9 repelling beads joined by 12 springs

Classical beads a to i move in three dimensions. Each of the springs ab, af, ag, ah, bc, bi, cd, de, di, ef, eg, eh has the energy r²/2, and each of the 36 pairs of beads adds 1/r³, r being their distance. Springs can cross. Enclose the lowest energy E₀.

Bounds are rounded outwards (lower ones down, upper ones up), the best c down, and energies in other dimensions up. Unless stated otherwise, gaps come from the printed bounds.

For any w > 0, 1/r³ ≥ m(w) − wr²/2 with m = (5/2)(w/3)^(3/5), and equality at w = 3/r⁵. Giving each pair a weight w leaves Σ m(w) plus a quadratic form in the positions, with the matrix Ω = L − L(w), where L is the springs' graph Laplacian and L(w) that of the weights. So Ω ⪰ 0 proves E₀ ≥ Σ m(w).

Equal weights. The degrees are 4, 3, 2, 3, 4, 2, 2, 2, 2, and det(λ − L) = λ(λ − 2)³(λ − 6)(λ² − 5λ + 3)(λ² − 7λ + 11). Its lowest nonzero root, 0.6972, must cover the eigenvalue 9w of L(w), so w = 0.07746 (rounded down) and E₀ ≥ 10.03.

Paths. There are 12, 16, 8 pairs at graph distances D = 1, 2, 3. Try w = c/D⁵. By Cauchy–Schwarz a pair's r² is at most D times the sum of r² along a shortest path, so it loads each spring there by c/D⁴, shared equally among such paths. The loads, divided by c, are
ab de: 1 + 5/16 + 4/81 = 1.3619
af ag ah ef eg eh: 1 + (7/3)/16 + (7/5)/81 = 1.1631
bc bi cd di: 1 + 2/16 + (19/10)/81 = 1.1485
Loads up to 1 keep Ω ⪰ 0, so c ≈ 0.7343. The unrounded c gives m ≈ 1.0744, 0.1343, 0.0398 and E₀ ≥ 15.36. Testing Ω directly allows c = 0.8255, for 16.47.

Free weights. E is convex in the Gram matrix of the beads, so its minimum in 8 dimensions is easy to find, and its unrounded distances give the best w, here rounded down.
pairs | D | r | w | m | r in 3D
ab de | 1 | 1.423 | 0.514 | 0.8675 | 1.45
af ag ah ef eg eh | 1 | 1.348 | 0.673 | 1.0197 | 1.35–1.37
bc bi cd di | 1 | 1.336 | 0.705 | 1.0485 | 1.34
ac ai ce ei | 2 | 2.286 | 0.048 | 0.2091 | 2.34
ae | 2 | 1.542 | 0.343 | 0.6805 | 1.52
bd | 2 | 1.738 | 0.188 | 0.4744 | 1.73
bf bg bh df dg dh | 2 | 2.277 | 0.049 | 0.2117 | 2.07–2.73
ci | 2 | 1.691 | 0.217 | 0.5171 | 1.64
fg fh gh | 2 | 1.772 | 0.171 | 0.4482 | 1.54–2.22
ad be | 3 | 2.169 | 0.0624 | 0.2448 | 2.17
cf cg ch fi gi hi | 3 | 2.741 | 0.0193 | 0.1211 | 2.14–3.30
Ω has the diagonal 0.966, 0.679, 0.219, 0.679, 0.966, 0.175, 0.175, 0.175, 0.219, and exact elimination finds only the positive pivots 0.966, 0.434, 0.05, 0.02, 0.02, 0.003, 0.002, 0.001. So E₀ ≥ 18.38. Weights of 14 digits (<0.01 s) give 18.40, and with the best of 150 descents in 3D,
18.40 ≤ E₀ ≤ 18.68.

Relative to the upper bound, the gap is 46% with equal weights, 18% with paths, 12% with the best c and 1.5% with free weights. The relaxed optimum spans 5 dimensions (numerically), with Σx² = 8.98, 2.70, 1.57, 1.57, 1.43 along its principal axes. The trial has Σx² = 10.3, 3.82, 2.65. Of the gap, from unrounded values, 0.3% is the quadratic form Ω, and the tangents lose 99.7%, led by the rows of fg (45.1%), cf (28.1%) and bf (24.0%). The best energies found in 1D (36.08) and in 2D (21.73) obey the same bound.